Building a superpotential for a sum of inverse powers in two dimensions, one function at a time

In the continuum in two dimensions, H = −∇² + V(r) (ħ = 1, mass ½), with V(r) = −4/√r + 0.5/r. Bound the lowest level E with m = 0 and with |m| = 2 by factorizing H. Errors are relative to the binding energy.

Bounds are rounded outwards (lower ones down, upper ones up); bounds on L may have an extra margin. Errors come from the printed numbers, unless stated otherwise.

For m = 0 and any φ(r), let A = d/dr − 1/(2r) + φ. On reduced radial functions H = A†A + L, where L = V + φ′ + φ/r − φ², so E ≥ inf L (Barta), as A†A ≥ 0. If the solution of Au = 0 has a finite norm and energy, it gives the upper bound ⟨L⟩. Maximizing inf L is a convex problem. Of 27 candidate terms, each step adds the one that does best and can be rounded and proved in interval arithmetic, with near ties going to the shorter formula. A few of the others, picked by rank, are compared with it, using unrounded and uncertified optima. The tables give each step's bounds, L at a few radii, and the time to round and prove the lower bound. Errors are measured from the middle of the node count's interval.

1. Alone, r/√(0.25 + r²) leaves an error of 9.1%. Using a constant instead would make it 2.0 times as large, and using 1/(5 + r) instead would make it 2.7 times as large. With φ = 1.18r/√(0.25 + r²), L = 0.5/r − 4/√r + 2.36/√(0.25 + r²) − 1.3924r²/(0.25 + r²) − 1.18r²/(0.25 + r²)^(3/2) ≥ −3.39, tightest at r ≈ 0.066 and 1.3. Here u = √r exp(−1.18√(0.25 + r²)).
2. Adding r e^(−25r²) removes 57% of the error. That gain would be 84% as large with e^(−5r), 74% with r/√(0.04 + r²) and 65% with 1/√r. With φ = 0.99r/√(0.25 + r²) + 0.7r e^(−25r²), L = 0.5/r − 4/√r + 1.98/√(0.25 + r²) − 0.9801r²/(0.25 + r²) − 0.99r²/(0.25 + r²)^(3/2) + 1.4e^(−25r²) − 35r²e^(−25r²) − 0.49r²e^(−50r²) − 1.386r²e^(−25r²)/√(0.25 + r²) ≥ −3.23, tightest at r ≈ 0.23 and 0.95. Here u = √r exp(0.014e^(−25r²) − 0.99√(0.25 + r²)).
3. Adding r/√(25 + r²) removes 39% of the error. That gain would be 92% as large with r/(25 + r²), 12% with 1/(2 + r) and 1.4% with 1/√r. With φ = 0.93r/√(0.25 + r²) + 0.7r e^(−25r²) + 0.58r/√(25 + r²), φ′ = 1.86/(1 + 4r²)^(3/2) + (0.7 − 35r²)e^(−25r²) + 14.5/(25 + r²)^(3/2) and L ≥ −3.182, tightest at r ≈ 0.22, 1.2 and 7.0.

A validated node count gives −3.10772 < E < −3.10771.
step | lower | error | upper | error | L(0.07) | L(0.41) | L(0.92) | L(1.7) | L(3) | time
1 | −3.39 | 9.1% | −3.090 | 0.57% | −3.37 | −2.67 | −3.32 | −3.34 | −3.10 | 20 ms
2 | −3.23 | 3.9% | −3.1008 | 0.22% | −3.04 | −3.05 | −3.22 | −3.07 | −2.76 | 40 ms
3 | −3.182 | 2.4% | −3.1063 | 0.046% | −3.041 | −2.977 | −3.162 | −3.163 | −3.134 | 0.1 s

Refitting without one term multiplies the final unrounded error by 35 (r/√(0.25 + r²)), 3.8 (r e^(−25r²)) and 1.6 (r/√(25 + r²)).

For |m| = 2, L = V + φ′ + 5φ/r − φ².

1. Alone, a constant leaves an error of 3.4%. Using 1/r^(1/4) instead would make it 2.0 times as large, and using 1/(10 + r) instead would make it 2.1 times as large. With φ = 0.7, L = 4/r − 4/√r − 0.49 ≥ −1.491, tightest at r ≈ 4.0. Here u = r^(5/2) exp(−0.7r).
2. Adding r/√(25 + r²) removes 94% of the error. That gain would be 99% as large with 1/(2 + r). With φ = 0.38 + 0.442r/√(25 + r²), L = 2.4/r − 4/√r − 0.1444 + 2.652/√(25 + r²) − 0.33592r/√(25 + r²) − 0.195364r²/(25 + r²) − 0.442r²/(25 + r²)^(3/2) ≥ −1.4452, tightest at r ≈ 2.3 and 5.5. Here u = r^(5/2) exp(−0.38r − 0.442√(25 + r²)).
3. Adding 1/(2 + r) removes 37% of the error. That gain would be 82% as large with r/√(1 + r²). With φ = 0.7 + 0.17r/√(25 + r²) − 0.916/(2 + r), L = 4/r − 4/√r − 0.49 + 1.02/√(25 + r²) − 0.238r/√(25 + r²) − 4.58/(r(2 + r)) + 1.2824/(2 + r) − 0.0289r²/(25 + r²) + 0.31144r/((2 + r)√(25 + r²)) + 0.076944/(2 + r)² − 0.17r²/(25 + r²)^(3/2) ≥ −1.4441, tightest at r ≈ 1.9 and 4.8.

A validated node count gives −1.4422387 < E < −1.4422386.
step | lower | error | upper | error | L(1) | L(2.8) | L(4.2) | L(6.1) | L(10) | time
1 | −1.491 | 3.4% | −1.4344 | 0.54% | −0.490 | −1.452 | −1.489 | −1.454 | −1.355 | 20 ms
2 | −1.4452 | 0.21% | −1.442182 | 0.0039% | −1.301 | −1.4441 | −1.4435 | −1.4444 | −1.4205 | 30 ms
3 | −1.4441 | 0.13% | −1.442206 | 0.0023% | −1.4093 | −1.4427 | −1.4438 | −1.4422 | −1.4194 | 40 ms

At step 3 the dual optimum (uncertified), the lowest-energy distribution that these terms can't rule out, puts probabilities 0.175 and 0.825 at r ≈ 1.92 and 4.81. Its ⟨r⟩ ≈ 4.30 and ⟨V⟩ ≈ −1.88 compare with the true 4.41 and −1.88.

These factorizations alone put the excitation energy between 1.662 and 1.740.